A Delsarte–Yudin test of the axes through a regular simplex with 12 vertices as a ground state of exp(−r²) on ℝP¹⁰

N = 12 undirected axes in ℝ¹¹ act as classical particles. Two at an angle θ have the distance r = sin θ. The energy E sums exp(−r²) over all 66 pairs, and E₀ is its minimum. The candidate is the axes through the vectors in ℝ¹² with 1 entry 11 and 11 entries −1, normalized, in the hyperplane of zero sum.

Bounds are rounded outwards (lower ones down, upper ones up).

Each has squared length 132. Moving j of the positive entries, in C(1, j) C(11, j) ways, lowers the dot product by 144j, so the inner product of the unit vectors is 1 − (12/11)j. For axes these inner products are squared.

With t = cos²θ, a pair has f(t) = exp(t − 1). The zonal polynomials of ℝP¹⁰ are P₁ = (11t − 1)/10, P₂ = (65t² − 26t + 1)/40, P₃ = (323t³ − 255t² + 45t − 1)/112, … Decimals are calculated from unrounded values, and then rounded.
t | partners n | f | P₁ | P₂ | P₃
1/121 | 11 | 0.370932365 | −1/11 | 289/14641 | −0.0057619
So E/N = ½ Σ n f = 2.04012801. The candidate's structure factors S_k = 1 + Σ n P_k are S₁ = 0, S₂ = 1620/1331, S₃ = 0.93662, so it's a 1-design. Any configuration's S_k are sums of squares, and for h = Σ c_k P_k,
2E/N = 12c₀ − h(1) + Σ n (f − h) + Σ_(k≥1) c_k S_k.
A bound needs h ≤ f and c₁, c₂, … ≥ 0.

Equality needs h to touch f at the candidate's value of t, tangentially. That takes degree 1, which the design's strength covers. At t = 1/121, f = 0.370932365 and f′ = 0.370932365, so the tangent is h = 0.401587933 + 0.337211241 P₁. The slack f − h = (t − 1/121)² f⁽²⁾(ξ)/2 is nonnegative, like every derivative of f.

Hence E₀/N ≥ (12c₀ − h(1))/2 ≈ (12 × 0.401587933 − 0.738799174)/2. Both slack sums vanish exactly on the candidate, so it is a ground state, and 2.040128 ≤ E₀/N ≤ 2.040129. Newton's products have no negative coefficient on P₁, P₂, …, so the proof works for every f with nonnegative derivatives: the candidate is universally optimal in Cohn and Kumar's sense.